A ladder of bounds on the lowest ¹Σ⁺, ³Σ⁺ and ³Π levels of LiH₂³⁺ (line, R = 1.25 bohr)

Two electrons move in the continuum around fixed nuclei: Li, H(1) and H(2) lie on a line in that order, with spacing R, where R = 1.25. In atomic units Ĥ = h₁ + h₂ + 1/r₁₂, with h = −∇²/2 − 3/r_Li − 1/r_H(1) − 1/r_H(2). Energies omit the nuclear repulsion, 1/1.25 + 3/1.25 + 3/2.5 = 4.4. The point group is C∞v, of whose rotations about the z axis only multiples of 45° are used to sort the states. In each of the sectors ¹Σ⁺ (totally symmetric), ³Σ⁺ and ³Π (transforming like x), the levels are E₀ ≤ E₁ ≤ …, with each multiplet counted once. Enclose E₀.

Bounds are rounded outwards (lower ones and ρ down, upper ones up). Percentage gaps come from the printed numbers.

The simplest bound unites the centres. With the hydrogen-like g_A = −∇²/2 − 5/r_A, h = (3/5)g_Li + (1/5)g_H(1) + (1/5)g_H(2), so dropping the repulsion and filling each g's shells gives at least −25 for singlets (1s²) and −15.625 for triplets (1s 2s). The states of h below −0.62 are counted by the eigenvalues above 1 of its Birman–Schwinger kernel. Expanding that in 1950 Sturmians, with a bound on the rest, shows that eigenvalue number 30 is at most 0.976, so there are only 29: 9×σ + 6×π + 3×δ + φ. Gaussian orbitals |i⟩ approximate those, and 4×σ + 2×π more allow for correlation. Bounds on their residuals prove h ≥ Σ eᵢ|i⟩⟨i| − 0.62(1 − P), where P projects on all 37. These are the main ones used below, with their radius about the centre of charge, their mean inverse distance from each kind of centre (which shows where they sit) and their e:

orbital | √⟨r²⟩ | ⟨1/r_Li⟩ | ⟨1/r_H(1)⟩ | ⟨1/r_H(2)⟩ | e
1σ | 0.911 | 2.97 | 0.84 | 0.41 | −5.723
2σ | 1.24 | 0.84 | 1.45 | 0.86 | −3.018
1π | 1.61 | 0.82 | 0.69 | 0.43 | −2.136
3σ | 2.08 | 0.70 | 0.67 | 0.71 | −1.915
4σ | 2.1 | 0.74 | 0.58 | 0.73 | −1.812
2π | 2.4 | 0.50 | 0.54 | 0.52 | −1.368
5σ | 2.8 | 0.47 | 0.58 | 0.42 | −1.325
3π | 3.4 | 0.41 | 0.38 | 0.28 | −1.075
4π | 3.6 | 0.34 | 0.34 | 0.36 | −0.823

¹Σ⁺ has 13·14/2 (σ⊗σ) + 8·9/2 (π⊗π) + 3·4/2 (δ⊗δ) + 1·2/2 (φ⊗φ) = 134 configurations. ³Σ⁺ has 13·12/2 (σ⊗σ) + 8·7/2 (π⊗π) + 3·2/2 (δ⊗δ) = 109 configurations. ³Π has 13·8 (σ⊗π) + 8·3 (π⊗δ) + 3·1 (δ⊗φ) = 131 configurations. Without repulsion a configuration has its bare energy, the sum of its e. A state with an electron outside P is only known to lie above −5.723 − 0.62 = −6.343, a ceiling on every bound from these orbitals. Bazley's projection restores part of the repulsion: by Cauchy–Schwarz, 1/r₁₂ is at least the operator that is (Q r₁₂ Q)⁻¹ on a set Q of configurations and 0 elsewhere, so that replacement lowers every level.

Alone in Q, a configuration is lifted by 1/⟨r₁₂⟩, which is less than its true ⟨1/r₁₂⟩, while the others stay at their bare energies. The lowest few are:

sector | configuration | bare | ⟨r₁₂⟩ | bare + 1/⟨r₁₂⟩ | ⟨1/r₁₂⟩
¹Σ⁺ | (1σ)² | −5.723 − 5.723 = −11.446 | 0.7375 | −10.09 | 1.86
¹Σ⁺ | 1σ 2σ | −5.723 − 3.018 = −8.741 | 1.589 | −8.11 | 0.853
¹Σ⁺ | 1σ 3σ | −5.723 − 1.915 = −7.638 | 1.996 | −7.14 | 0.723
¹Σ⁺ | 1σ 4σ | −5.723 − 1.812 = −7.535 | 2.135 | −7.07 | 0.681
³Σ⁺ | 1σ 2σ | −5.723 − 3.018 = −8.741 | 1.694 | −8.15 | 0.688
³Σ⁺ | 1σ 3σ | −5.723 − 1.915 = −7.638 | 2.063 | −7.15 | 0.618
³Σ⁺ | 1σ 4σ | −5.723 − 1.812 = −7.535 | 2.160 | −7.07 | 0.558
³Σ⁺ | 1σ 5σ | −5.723 − 1.325 = −7.048 | 2.701 | −6.68 | 0.449
³Π | 1σ 1π | −5.723 − 2.136 = −7.859 | 1.623 | −7.24 | 0.736
³Π | 1σ 2π | −5.723 − 1.368 = −7.091 | 2.509 | −6.69 | 0.483
³Π | 1σ 3π | −5.723 − 1.075 = −6.798 | 3.192 | −6.48 | 0.392
³Π | 1σ 4π | −5.723 − 0.823 = −6.546 | 3.666 | −6.27 | 0.331

With Q made of all configurations of the lowest orbitals (20 s in all), each sector's first two levels are bounded as follows:

orbitals | size of Q in ¹Σ⁺ | E₀ ≥ | E₁ ≥ | size of Q in ³Σ⁺ | E₀ ≥ | E₁ ≥ | size of Q in ³Π | E₀ ≥ | E₁ ≥
1 | 1 | −10.090 | −8.741 | 0 | −8.741 | −7.638 | 0 | −7.859 | −7.091
2 | 3 | −10.069 | −8.085 | 1 | −8.151 | −7.638 | 0 | −7.859 | −7.091
4 | 4 | −10.065 | −8.084 | 1 | −8.151 | −7.638 | 2 | −7.243 | −7.091
5 | 7 | −10.059 | −8.066 | 3 | −8.133 | −7.535 | 3 | −7.241 | −7.091
8 | 13 | −10.029 | −8.052 | 7 | −8.126 | −7.135 | 8 | −7.233 | −6.798
13 | 22 | −10.025 | −8.048 | 13 | −8.123 | −7.133 | 18 | −7.221 | −6.673
18 | 47 | −10.015 | −8.043 | 34 | −8.120 | −7.119 | 36 | −7.220 | −6.669
29 | 73 | −10.013 | −8.041 | 54 | −8.119 | −7.118 | 75 | −7.215 | −6.663
32 | 106 | −9.954 | −8.022 | 84 | −8.107 | −7.092 | 93 | −7.213 | −6.662
37 | 134 | −9.882 | −8.003 | 109 | −8.099 | −7.088 | 131 | −7.193 | −6.648

For a normalized ψ of K symmetrized correlated Gaussians, λ = ⟨Ĥ⟩ is an upper bound and r = (Ĥ − λ)ψ is the residual. If λ < ρ ≤ E₁, then (Ĥ − E₀)(Ĥ − ρ) ≥ 0, which gives Temple's E₀ ≥ λ − ‖r‖²/(ρ − λ). Even with half its kinetic energy, h is certified to stay above −11. So with T the electrons' kinetic energy and any s > 0, Ĥ + c ≥ (T + s)/2 for c = 22 + s/2. Dividing the product by Ĥ + c discounts the residual's short wavelengths, and gives the weighted bound E₀ ≥ λ − μ(ρ + c)/(ρ − λ) for a certified μ ≥ 2⟨r|(T + s)⁻¹|r⟩. Both norms are rounded up far enough to cover the rounding of λ.

¹Σ⁺ has ρ = −8.003, s = 5 and c = 24.5:

K | λ | ‖r‖² | μ | Temple's bound | weighted bound | seconds
4 | −9.678 | 23.0 | 0.127 | −23.5 | −10.929 | 0.07
8 | −9.730 | 13.2 | 0.0331 | −17.38 | −10.047 | 0.1
16 | −9.7437 | 7.69 | 0.00717 | −14.17 | −9.8117 | 0.3
32 | −9.74628 | 2.84 | 0.000917 | −11.38 | −9.75496 | 0.8
64 | −9.746622 | 1.17 | 8.25×10⁻⁵ | −10.418 | −9.747403 | 2.1
128 | −9.7466520 | 0.457 | 5.43×10⁻⁶ | −10.009 | −9.7467034 | 7.6
256 | −9.74665370 | 0.302 | 7.44×10⁻⁷ | −9.920 | −9.74666074 | 27

In the last row ρ − λ = 1.74365370, so the weighted bound subtracts 7.44×10⁻⁷·16.497/1.74365370 ≤ 0.00000704.

³Σ⁺ has ρ = −7.088, s = 5 and c = 24.5:

K | λ | ‖r‖² | μ | Temple's bound | weighted bound | seconds
4 | −7.982 | 17.6 | 0.139 | −27.7 | −10.690 | 0.07
8 | −8.048 | 12.6 | 0.0674 | −21.2 | −9.271 | 0.1
16 | −8.078 | 8.11 | 0.0199 | −16.27 | −8.428 | 0.3
32 | −8.0869 | 3.37 | 0.00323 | −11.47 | −8.1433 | 0.7
64 | −8.08826 | 1.31 | 0.000335 | −9.40 | −8.09410 | 2.2
128 | −8.088393 | 0.586 | 3.04×10⁻⁵ | −8.675 | −8.088923 | 7.3
256 | −8.0884029 | 0.313 | 4.61×10⁻⁶ | −8.402 | −8.0884832 | 27

In the last row ρ − λ = 1.0004029, so the weighted bound subtracts 4.61×10⁻⁶·17.412/1.0004029 ≤ 0.0000803.

³Π has ρ = −6.648, s = 5 and c = 24.5 (its Gaussians also reach ³Φ, which Bazley's bound puts above −6.343):

K | λ | ‖r‖² | μ | Temple's bound | weighted bound | seconds
4 | −7.115 | 16.2 | 0.0966 | −41.9 | −10.808 | 0.1
8 | −7.159 | 8.64 | 0.0302 | −24.1 | −8.215 | 0.3
16 | −7.175 | 4.46 | 0.00700 | −15.64 | −7.413 | 0.6
32 | −7.1786 | 2.29 | 0.00120 | −11.50 | −7.2190 | 1.4
64 | −7.17919 | 1.03 | 0.000202 | −9.12 | −7.18598 | 3.6
128 | −7.17926 | 0.632 | 3.86×10⁻⁵ | −8.37 | −7.18056 | 12
256 | −7.179277 | 0.289 | 1.07×10⁻⁵ | −7.724 | −7.179637 | 40

In the last row ρ − λ = 0.531277, so the weighted bound subtracts 1.07×10⁻⁵·17.852/0.531277 ≤ 0.000360.

Here are the lower bounds together. In brackets is each one's gap to the best upper bound, relative to the ionization energy (the ion's ground energy, from a separate trial function, less this level's upper bound: −5.721 + 9.746 = 4.025 for ¹Σ⁺, −5.721 + 8.088 = 2.367 for ³Σ⁺, −5.721 + 7.179 = 1.458 for ³Π).

method | ¹Σ⁺ | ³Σ⁺ | ³Π
united centres | −25 (379%) | −15.625 (318%) | −15.625 (579%)
bare | −11.446 (42%) | −8.741 (28%) | −7.859 (47%)
Bazley, one configuration | −10.090 (8.5%) | −8.151 (2.6%) | −7.243 (4.4%)
Bazley, 37 orbitals | −9.882 (3.4%) | −8.099 (0.45%) | −7.193 (0.94%)
Temple | −9.920 (4.3%) | −8.402 (13%) | −7.724 (37%)
weighted | −9.74666074 (0.00017%) | −8.0884832 (0.0034%) | −7.179637 (0.025%)
E₀ ∈ | [−9.74666074, −9.74665370] | [−8.0884832, −8.0884029] | [−7.179637, −7.179277]

³Σ⁺ − ¹Σ⁺ is in [1.65817050, 1.65825784], and the first row whose bound on ³Σ⁺ proves that order is "bare". ³Π − ¹Σ⁺ is in [2.56701670, 2.56738374], and the first row whose bound on ³Π proves that order is "bare". Adding 4.4 for the centres puts ¹Σ⁺ above −5.347, at least 1.875 above separated ground-state Li⁺ + H⁺ + H⁺ (at most −(3 − 5/16)² ≤ −7.222, by a screened 1s² trial function). Adding 4.4 for the centres puts ³Σ⁺ above −3.689, at least 1.311 above separated ground-state Li²⁺ + H + H⁺ (−9/2 − 1/2 = −5). The lowest triplet is ³Σ⁺, as the same methods give ³Π ≥ −7.179637, ³Δ ≥ −6.512 and at least −6.343 in every other sector. The last trial functions have these means, which are not bounds (Σ runs over the electrons, and equivalent centres are averaged):

state | kinetic energy | r₁₂ | 1/r₁₂ | Σ1/r_Li | Σ1/r_H(1) | Σ1/r_H(2)
¹Σ⁺ | 7.164 | 0.881 | 1.536 | 5.290 | 1.739 | 0.839
³Σ⁺ | 5.901 | 1.89 | 0.611 | 3.686 | 2.162 | 1.380
³Π | 5.379 | 1.93 | 0.617 | 3.613 | 1.481 | 0.855